The ground-state spin of spins 1/2 and 1 on a gyroelongated square pyramid

Sites 1…8 have spin s = 1; site 9 has spin s = 1/2. H = Σ J Sᵢ·Sⱼ over 20 bonds:
J = 2 on 1–2, 1–4, 1–5, 1–6, 2–3, 2–6, 2–7, 3–4, 3–7, 3–8, 4–5, 4–8, 5–6, 5–8, 6–7, 7–8
J = 1 on 1–9, 2–9, 3–9, 4–9
Without diagonalizing, which total spin from 1/2 to 17/2 has the least energy E(S)? M is the total Sᶻ.

Bounds are rounded outwards (lower ones down, upper ones up). Differences and the percentage come from the printed bounds.

Lieb–Mattis fails on the loop 1–2–6–1, with its 3 antiferromagnetic bonds. A best collinear state turns 2, 4, 5, 7 down and frustrates 1–6, 1–9, 2–7, 3–8, 3–9, 4–5, for an energy −34 + 2×9 = −16 and |M| = 1/2.

S(A) sums the spins on the sites A, and a ⊗ b → c gives the sizes of two spins and of their sum. In a coupled state Sᵢ acts as gᵢS(A) (projection theorem), with g = 1 at first. Joining A to B adds the energy K times the product S(A)·S(B), where K = Σ J gᵢgⱼ over the bonds between them:
  Align S(1,3) to 2: g = 1/2.
  Align S(2,4) to 2: g = 1/2.
  Align S(5,7) to 2: g = 1/2.
  Align S(6,8) to 2: g = 1/2.
  S(1,3) with S(2,4), 2 ⊗ 2 → 0: product (0 − 6 − 6)/2 = −6, K = 4×2×(1/2)×(1/2) = 2, energy −12.
  S(5,7) with S(6,8), 2 ⊗ 2 → 0: product (0 − 6 − 6)/2 = −6, K = 4×2×(1/2)×(1/2) = 2, energy −12.
So min E ≤ −2×12 = −24, with S = 1/2 carried by S₉. A matrix-product state certifies E(1/2) ≤ −24.599. Any sector with a lower bound above that is out.

Split H − 7.5M into solvable pieces, whose minima add up to a lower bound. M′ is a piece's own M:
  0.75 S(1,2,6)² − 2.5M′ is least at spin 1: 0.75×2 − 2.5×1 = −1; likewise S(1,4,5)², S(2,3,7)² and S(3,4,8)²
  0.25 S(1,2,9)² − 0.75M′ is least at spin 1/2: 0.25×0.75 − 0.75×(1/2) = −0.1875; likewise S(1,4,9)², S(2,3,9)² and S(3,4,9)²
  0.25 S(1,5,6)² − M′ is least at spin 1: 0.25×2 − 1×1 = −0.5; likewise S(2,6,7)², S(3,7,8)² and S(4,5,8)²
  1.5 S(5,7)·S(6,8) − 3M′ is least at 2 ⊗ 2 → 1: 1.5×(−5) − 3×1 = −10.5
Bonds in several pieces get their full J: 1.5 + 0.5 = 2 on 1–2, 1–5, 5–6; 2×0.5 = 1 on 1–9 (and bonds equivalent by symmetry). The pieces' fields total 2×2.5 + 1 + 2×0.75 = 7.5 on 1, 2, 3, 4; 3 + 2.5 + 2×1 = 7.5 on 5, 6, 7, 8; 4×0.75 = 3 on 9. The field missing on single spins costs at most 4.5×(1/2) = 2.25. Subtract the squares' s(s+1) terms, 28.75. The sum is −4×1 − 4×0.1875 − 4×0.5 − 10.5 − 2.25 − 28.75 = −48.25, so at M = S, E(S) ≥ −48.25 + 7.5S. That reaches −24.599 at S ≈ 3.15, and excludes S ≥ 7/2.

A moment bound minimizes ⟨H⟩ requiring only ⟨O†O⟩ ≥ 0 for spin polynomials O of a given degree (at degree 3, scalars and vectors on connected sites), and that S² acts as S(S+1) in the moments used. Optimality adds two facts about a sector's lowest state: ⟨[H, Sᵢ·Sⱼ×Sₖ]⟩ = 0, and ⟨[O, [H, O]]⟩ ≥ 0 for O = Σ c Sᵢ·Sⱼ. Certified bounds on E(S) (costs are for S = 1/2), with a dash where one wasn't run:
S | multiplets | degree 1 (8 moments, <0.1 s) ≥ | degree 2 (105, <0.1 s) ≥ | + optimality (105, 0.2 s) ≥ | + degree 3 (777, 1 s) ≥ | trial ≤
1/2 | 323 | −32.188 | −24.963 | −24.876 | −24.621 | −24.599
3/2 | 512 | −30.865 | −23.182 | −23.082 | −22.793 | −22.622
5/2 | 518 | −28.000 | −19.796 | – | – | –
The spins not listed are already excluded.

Degree 1 removes none; degree 2 removes S = 3/2 and 5/2. E(1/2) is enclosed to 0.022 (0.089% of 24.599). So the ground state has S = 1/2, as the collinear state suggests. The lowest level of another spin lies between −22.793 + 24.599 = 1.806 and −22.622 + 24.621 = 1.999 higher.

Uncertified, symmetrized ⟨Sᵢ·Sⱼ⟩ at S = 1/2 in the last relaxation (trial state in brackets), for one bond of each symmetry class: −1.43 (−1.44) on 1–2, −0.10 (−0.10) on 1–5, −0.01 (−0.004) on 1–9, −1.44 (−1.44) on 5–6.